An electron in a layer with image forces and an electric field: Temple and Lehmann bounds

In effective atomic units, H = −½ d²/dz² − 0.25/z − 10z acts in the 1D continuum region 0 < z < 1, with ψ = 0 on both walls. The 1/z term is the attraction to an image charge. The electric force is 10, towards the right wall. Enclose E, the lowest level.

Bounds, including intermediate ones, are rounded outwards (lower ones down, upper ones up). Gaps and percentages come from the printed numbers.

If E < ρ ≤ E₂, the second level, then (H − E)(H − ρ) ≥ 0. That gives Temple's E ≥ ⟨H⟩ − variance/(ρ − ⟨H⟩) whenever ⟨H⟩ < ρ. The term −10z is at least −10. Removing the wall at z = 1 lowers every level, to the Coulomb level n = 2, so E₂ ≥ −0.25²/(2·2²) − 10 ≥ −10.01. A share 0.04 of the kinetic energy holds −0.25/z above its level n = 1, −0.03125/0.04. The other 0.96 sees the empty cavity, whose second level exceeds 19.73, so E₂ ≥ 0.96·19.73 − 0.03125/0.04 − 10 ≥ 8.159. The tangent 0.25/z ≤ (3/32)/z² + 1/6 turns the empty cavity's Bessel order 1/2 into 1/4. That function's second positive zero exceeds 5.906, so E₂ ≥ 5.906²/2 − 1/6 − 10 ≥ 7.273. Rounding down, take ρ = 8.

Put z = x and write ψ = f(x). On 0 < x < 1,
  Hf = [−2x f″ − (1 + 40x²)f]/(4x).
The measure is dx, and f needs f(0) = 0 and f(1) = 0. The first three basis functions are
  f₁ = x − x²,  Hf₁ = 3/4 + (1/4)x − 10x² + 10x³
  f₂ = x² − x³,  Hf₂ = −1 + (11/4)x + (1/4)x² − 10x³ + 10x⁴
  f₃ = x³ − x⁴,  Hf₃ = −3x + (23/4)x² + (1/4)x³ − 10x⁴ + 10x⁵
i, j | ⟨fᵢ, fⱼ⟩ | ⟨fᵢ, Hfⱼ⟩ | ⟨Hfᵢ, Hfⱼ⟩
1, 1 | 1/30 | −1/48 | 25/112
1, 2 | 1/60 | −17/840 | −11/448
2, 2 | 1/105 | 1/336 | 583/1440
1, 3 | 1/105 | −23/1680 | 133/1440
2, 3 | 1/168 | 1/126 | 9473/20160
3, 3 | 1/252 | 137/10080 | 2525/3696

Alone, f₁ has ⟨H⟩ = −5/8 ≈ −0.6250 and variance 6.306. Subtracting 6.306/8.625 ≈ 0.7311 gives E ≥ −1.357.
The 2×2 secular equation 112ε² − 1624ε − 1331 = 0 has roots −0.77785 and 15.278 (rounded up), so E ≤ −0.77785. Lehmann's vector, which maximizes the Temple bound, is near
  f = 3f₁ + f₂ = 3x − 2x² − x³,
  Hf = 5/4 + (7/2)x − (119/4)x² + 20x³ + 10x⁴,
with ⟨H⟩ = −257/344 ≈ −0.747 and variance 4.976. Subtracting 4.976/8.747 ≈ 0.569 gives E ≥ −1.316.
The 3×3 secular equation 192ε³ − 11400ε² + 121712ε + 107291 = 0 has roots −0.81798, 15.176 and 45.018 (rounded up), so E ≤ −0.81798. Lehmann's vector is near
  f = 3f₁ + 4f₂ − 3f₃ = 3x + x² − 7x³ + 3x⁴,
  Hf = −7/4 + (83/4)x − (185/4)x² − (43/4)x³ + 70x⁴ − 30x⁵,
with ⟨H⟩ = −1503/1928 ≈ −0.780 and variance 1.320. Subtracting 1.320/8.78 ≈ 0.150 gives E ≥ −0.930.

More polynomials close the gap, which is given relative to Δ = E₂ − E ≈ 14.9:
functions | Ritz upper | Temple with Ritz's vector | Lehmann lower | gap/Δ | seconds
1 | −0.62 | −1.36 | −1.36 | 0.050 | 0.003
2 | −0.77 | −1.43 | −1.31 | 0.036 | 0.003
3 | −0.81 | −1.07 | −0.92 | 0.0074 | 0.005
4 | −0.83173 | −0.83378 | −0.83274 | 6.8e-5 | 0.004
6 | −0.831787 | −0.831915 | −0.831843 | 3.8e-6 | 0.007
8 | −0.831788836 | −0.831789067 | −0.831788921 | 5.7e-9 | 0.01

The lower bound that each floor gives, with three functions (the last is min Hψ/ψ for a polynomial with one node):
floor | ρ | Lehmann
free atom | −10.01 | no bound
shared kinetic energy | 8.159 | −0.916
inverse-square tangent | 7.273 | −0.934
local energy | 14 | −0.835
At ρ = 8, raising the lower bound from −0.92 to −0.831788921 closes 80% of the 3-function gap.

Local-energy bounds on the same level with ∂ψ/∂z = −σψ at z = 1:
σ | lower | upper
0 | −6.504 | −6.503
1 | −5.340 | −5.339
10 | −2.155 | −2.154
∞ (ψ = 0) | −0.832 | −0.831